Free energy of the three-state Potts model with couplings of both signs on the prismatic pentagonal lattice with two types of bond

The infinite prismatic pentagonal lattice has sites A, B and C in each cell (x,y). With a bare letter meaning cell 0, the bonds of type 1 are the translates of A–C(0,−1), B–C and C–C(1,0); those of type 2 are the translates of A–B and A–B(−1,0). Each site has one of the colours a, b, c, and δᵢⱼ is 1 for equal colours and 0 otherwise. The Boltzmann weight has a factor (1/8)^δᵢⱼ for each bond of type 1 and (6/5)^δᵢⱼ for each bond of type 2. Z sums these weights on a box of N sites with free boundaries. Bound p = lim (ln Z)/N, which is −βf per site.

Bounds are rounded outwards (lower ones down, upper ones up). Gaps and percentages come from the printed numbers.

Label sublattices by x mod 2, and give the states a, b, c independent probabilities (18/35, 2/5, 3/35) on A₀ and B₀; (3/35, 2/5, 18/35) on A₁ and B₁; (1/193, 26/193, 166/193) on C₀; (166/193, 26/193, 1/193) on C₁. By Gibbs–Bogoliubov, p is at least any state's entropy plus its mean log weight, here 0.75503 + 0.09587 ln(1/8) + (17/75) ln(6/5), so p ≥ 0.5970.

Order the sites by y, then x, then letter, and write the weight as a product of one factor W per site, which depends on that site and on a few earlier ones, its shield. Summing over the last site turns its W into a number R(shield), and so on backwards, so each site multiplies Z by between min R and max R. Moving a positive factor from some sites in one W to their translates in another leaves p unchanged, and can make R more even. Each site is numbered 0, and its shield 1, 2, … is the first k of its list, but always includes those before the semicolon, with which it interacts.
A: B(−1,0), C(0,−1); C(−1,0), C(1,−1), C(2,−1), C(3,−1), C(4,−1), C(5,−1)
B: A; C(−1,0), C(1,−1), C(2,−1), C(3,−1), C(4,−1), C(5,−1), C(6,−1)
C: B, C(−1,0); C(2,−1), C(1,−1), C(3,−1), C(4,−1), C(5,−1), C(6,−1)
Shield states are listed up to permuting the colours.

With nothing moved, only the sites that interact with site 0 matter.
A: W = (1/8)^δ₀₂ · (6/5)^δ₀₁, so R(aa) = 3/20 + 2 = 43/20, R(ab) = 6/5 + 1/8 + 1 = 93/40.
B: W = (6/5)^δ₀₁, and R = 6/5 + 2 = 16/5 always.
C: W = (1/8)^(δ₀₁ + δ₀₂), so R(aa) = 1/64 + 2 = 129/64, R(ab) = 2×1/8 + 1 = 5/4.
Hence 43/20 × 16/5 × 5/4 ≤ e^(3p) ≤ 93/40 × 16/5 × 129/64, and 0.717 ≤ p ≤ 0.903.

At k = 2, move factors from 1,2 of C to 0,2 of B.
A: W = (1/8)^δ₀₂ · (6/5)^δ₀₁, so R(aa) = 3/20 + 2 = 43/20, R(ab) = 6/5 + 1/8 + 1 = 93/40.
B: W = (6/5)^δ₀₁ · (8/5)^δ₀₂, so R(aa) = 48/25 + 2 = 98/25, R(ab) = 6/5 + 8/5 + 1 = 19/5.
C: W = (1/8)^(δ₀₁ + δ₀₂) · (5/8)^δ₁₂, so R(aa) = 5/512 + 2×5/8 = 645/512, R(ab) = 2×1/8 + 1 = 5/4.
Hence 43/20 × 19/5 × 5/4 ≤ e^(3p) ≤ 93/40 × 98/25 × 645/512, and 0.774 ≤ p ≤ 0.814.

At k = 3, move factors from 1,2 of A to 0,3 of B; 1,2 of B to 0,3 of A and 1,2 of C to 0,2 of B.
A: W = (1/8)^δ₀₂ · (6/5)^δ₀₁ · (40/37)^δ₁₂ · (38/37)^δ₀₃, so R(aaa) = 0.167 + 2×1.081 = 2.329, R(aab) = 0.1622 + 1.1103 + 1.0811 ≈ 2.354, R(aba) = 1.232 + 0.125 + 1 = 2.357, R(abb) = 1.200 + 0.128 + 1 = 2.328, R(abc) = 1.200 + 0.125 + 1.027 = 2.352.
B: W = (6/5)^δ₀₁ · (37/40)^δ₀₃ · (37/38)^δ₁₂ · (29/18)^δ₀₂, so R(aaa) = 1.741 + 2×0.974 = 3.689, R(aab) = 1.882 + 0.901 + 0.974 = 3.757, R(aba) = 1.110 + 1.611 + 1 = 3.721, R(abb) = 1.200 + 1.490 + 1 = 3.690, R(abc) = 1.200 + 1.611 + 0.925 = 3.736.
C: W = (1/8)^(δ₀₁ + δ₀₂) · (18/29)^δ₁₂, so R(aaa) = R(aab) = 9/928 + 2×18/29 = 1161/928, R(aba) = R(abb) = R(abc) = 2×1/8 + 1 = 5/4.
Hence, rounding outwards, 2.328 × 3.688 × 5/4 ≤ e^(3p) ≤ 2.358 × 3.757 × 1161/928, and 0.791 ≤ p ≤ 0.802.

At k = 4, move factors from 1,2 of A to 0,3 of B; 2,3 of A to 4,0 of C; 1,2 of B to 0,3 of A; 2,3 of B to 0,3 of C; 1,2 of C to 0,2 of B and 2,4 of C to 0,3 of C.
A: W = (1/8)^δ₀₂ · (6/5)^δ₀₁ · (27/25)^δ₁₂ · (79/78)^δ₂₃ · (33/32)^δ₀₃, so R(aaaa) = R(aaab) = 0.16920 + 2×1.09385 = 2.3569, R(aaba) = R(aabb) = R(aabc) = 0.1620 + 1.1138 + 1.0800 = 2.3558, R(abaa) = R(abab) = R(abac) = 1.2375 + 0.1250 + 1 = 2.3625, R(abba) = R(abbb) = R(abbc) = 1.2154 + 0.1306 + 1.0128 = 2.3588, R(abca) = R(abcb) = R(abcc) = 1.2000 + 0.1250 + 1.0313 = 2.3563.
B: W = (6/5)^δ₀₁ · (25/27)^δ₀₃ · (32/33)^δ₁₂ · (78/77)^δ₂₃ · (29/18)^δ₀₂, so R(aaaa) = R(aaab) = 1.7584 + 2×0.9823 = 3.7230, R(aaba) = R(aabb) = R(aabc) = 1.8747 + 0.8979 + 0.9697 = 3.7423, R(abaa) = R(abab) = R(abac) = 1.1111 + 1.6111 + 1 = 3.7222, R(abba) = R(abbb) = R(abbc) = 1.2156 + 1.5111 + 1.0130 = 3.7397, R(abca) = R(abcb) = R(abcc) = 1.2000 + 1.6111 + 0.9259 = 3.7370.
C: W = (1/8)^(δ₀₁ + δ₀₂) · (78/79)^δ₀₄ · (77/78)^δ₀₃ · (18/29)^δ₁₂ · (112/111)^(δ₀₃ − δ₂₄), so R(aaaa) = 1.2397, R(aaab) = 1.2432, R(aaba) = 1.2374, R(aabb) = 1.2408, R(aabc) = 1.2408, R(abaa) = 0.1229 + 0.1250 + 1 = 1.2479, R(abab) = 1.2368, R(abac) = R(abbc) = 1.2369, R(abba) = 1.2479, R(abbb) = 1.2368, R(abca) = 1.2445, R(abcb) = 0.1239 + 0.1223 + 0.9872 = 1.2334, R(abcc) = 1.2335.
Hence, rounding outwards, 2.3557 × 3.7222 × 1.2333 ≤ e^(3p) ≤ 2.3625 × 3.7424 × 1.2480, and 0.7936 ≤ p ≤ 0.8004.

Next, arbitrary moved factors are optimized for each side separately, the lower one by a local search. The upper bound is then the Markov entropy decomposition, which replaces the entropy per site by that of a site given its shield. Gaps are relative to Δ = p − 0.4460, the gain over uniformly random states, which is 0.350 at the midpoint of the best bounds.
k | shield states | p ≥ | p ≤ | gap/Δ | time
1 | 5 | 0.717 | 0.903 | 53% | 0.05 s
2 | 6 | 0.775 | 0.813 | 11% | 0.06 s
3 | 15 | 0.7935 | 0.7997 | 1.8% | 0.07 s
4 | 42 | 0.7960 | 0.7972 | 0.34% | 0.08 s
5 | 123 | 0.79615 | 0.79662 | 0.13% | 0.08 s
6 | 366 | 0.79638 | 0.79658 | 0.057% | 0.2 s
7 | 1,095 | 0.796403 | 0.796485 | 0.023% | 1 s
8 | 3,282 | 0.796436 | 0.796475 | 0.011% | 22 s

Adding C(−1,0) for A, C(1,−1) for B and C(2,−1) for C at k = 3 divides the gap by 6.1, while adding C(5,−1) for A, C(6,−1) for B and C(6,−1) for C at k = 8 removes 52% of it. The Bethe approximation, 0.79680, lies 0.093% of Δ above the best upper bound. At k = 6, the upper bound is 0.903 with nothing moved, no better with one-site factors, 0.79721 with pairs, 0.79659 with triples and 0.79658 with four-site factors, as with all factors.

The local distribution that attains the k = 8 upper bound has, uncertified, ⟨δᵢⱼ⟩ = 0.059 on type 1 and ⟨δᵢⱼ⟩ = 0.369 on type 2, against 0.096 and 0.340 in the product state. With the weight (6/5)^(δᵢⱼ) changed to w^(δᵢⱼ), the bounds on p are these.
w | product state ≥ | k = 6 ≥ | k = 6 ≤
10/11 | 0.534 | 0.733112 | 0.733202
11/10 | 0.577 | 0.775506 | 0.775603
8/7 | 0.585 | 0.78455 | 0.78470
6/5 | 0.597 | 0.79638 | 0.79658
5/4 | 0.606 | 0.80652 | 0.80677
4/3 | 0.620 | 0.82301 | 0.82333
5/3 | 0.672 | 0.88446 | 0.88500